¹²C in the p3/2–p1/2 shell model with a contact force, spin 0

¹²C is modelled as four protons and four neutrons outside an inert ⁴He core, in the finite basis of the orbits 0p3/2 and 0p1/2 at ε = 0 and 3 MeV. They interact only through the contact force −C b³ δ(r₁ − r₂), for oscillator orbitals of length b, with C = 40 MeV for pairs of isospin 0 and 60 MeV for isospin 1. Bound E, the lowest of the 9 levels with spin I = 0.

Bounds are rounded outwards (lower ones down, upper ones up). Gaps come from the printed numbers.

Diagonal elements of the interaction V, in MeV:
p3/2–p3/2, J = 0…3: −3.17, −1.27, −0.63, −1.27
p3/2–p1/2, J = 1, 2: −2.12, −1.27 (T = 0) and 0, −1.27 (T = 1)
p1/2–p1/2, J = 0, 1: −1.59, −1.06
Between J = 0 pairs in p3/2, p1/2, V ≈ [−3.17, −2.24; −2.24, −1.59].

Average over all determinants of protons (p3/2)⁴, neutrons (p3/2)⁴. Pair counts times means of the unrounded V, isospin 0 then 1, are 10·(−1.2699) + 18·(−1.0582) for p3/2–p3/2. With Σε = 0, this centroid, taken without regard to spin, is −31.75.

H is the sum over 28 pairs of V + (ε₁ + ε₂)/7, whose lowest eigenvalues, with their (J, T), are at least −4.509 (0, 1), −2.907 (1, 0), −1.642 (2, 1) and −1.270 (3, 0). So E ≥ 28·(−4.509) ≥ −126.26. By Yang's bound one pair state holds at most 8·6/(2·12) = 2 pairs, so filling the multiplets gives E ≥ 6·(−4.509) + 6·(−2.907) + 16·(−1.642) ≥ −70.77.

Minimizing ⟨H⟩ over two-body density matrices that obey necessary conditions gives a lower bound. Coupled to good angular momentum, the matrix has 15 entries, with ⟨I²⟩ = 0. D, Q and G require ⟨O†O⟩ ≥ 0 for O = aa, a†a† and a†a, and T1 and T2 require ⟨O†O + OO†⟩ ≥ 0 for a†a†a† and a†a†a, in blocks labelled by the rank and isospin of O. Where a row's optimum clearly violates a block not yet imposed, one is named.
conditions | blocks, largest size | E ≥ | gap | violated eigenvalue | time
D | 6, 3 | −84.617 | 1314% | G(1, 0): −2.8 | 10 ms
DQ | 12, 3 | −38.764 | 88% | G(1, 0): −1.0 | 20 ms
DG | 14, 4 | −35.905 | 11% | Q(1, 1): −0.011 | 30 ms
DQG | 20, 4 | −35.831 | 9.1% | T2(3/2, 1/2): −0.029 | 30 ms
+T1 | 27, 5 | −35.811 | 8.6% | T2(1/2, 1/2): −0.022 | 60 ms
+T2 | 36, 17 | −35.516 | 0.70% | – | 90 ms
From above, diagonalization (51 states, 20 ms) gives −35.490. So −35.516 ≤ E ≤ −35.490 MeV, with the lower bound from the +T2 row, whose own certificate isn't printed. Gaps to that upper bound are shares of 3.740 MeV, the trial state's gain below the centroid.

In the trial state, the DQG certificate's squares make up its gap of 0.341 MeV (G 90%, Q 10%). Of its 8 G blocks, these matter most. Listed, from unrounded values, are the lowest eigenvalue at the DQ optimum, the MeV lost if the block is dropped, its squares' value in the trial state, and the main transitions in its leading square (where that is well determined).
block | eigenvalue | loss | value | transitions
(1, 0) | −1.00 | 0.71 | 0.08 | –
(2, 0) | −0.39 | 0.58 | 0.18 | 76% p1/2→p3/2, 24% p3/2→p1/2
(0, 1) | 0.00 | 0.024 | <0.001 | 68% p3/2→p3/2, 32% p1/2→p1/2
(1, 1) | −0.10 | 0.0075 | 0.05 | 64% p1/2→p3/2, 25% p3/2→p3/2, 8% p3/2→p1/2

The orbits' occupations (uncertified), and the number of pairs in the fullest J = 0 isotriplet:
optimum | p3/2 | p1/2 | pairs
DQ | 6.00 | 2.00 | 5.12
DQG | 6.69 | 1.31 | 3.21
+T1 | 6.72 | 1.28 | 3.18
+T2 | 6.81 | 1.19 | 3.00
diagonalization | 6.81 | 1.19 | 3.01

The lowest level of each of these spins, with the same H, has these two lower bounds and upper bound:
I | DQG | +T2 | E ≤
0 | −35.84 | −35.52 | −35.49
2 | −33.53 | −32.87 | −32.29
4 | −26.52 | −26.17 | −26.16
Above the I = 0 level, I = 2 lies at 2.62 to 3.23 and I = 4 lies at 9.32 to 9.36 MeV.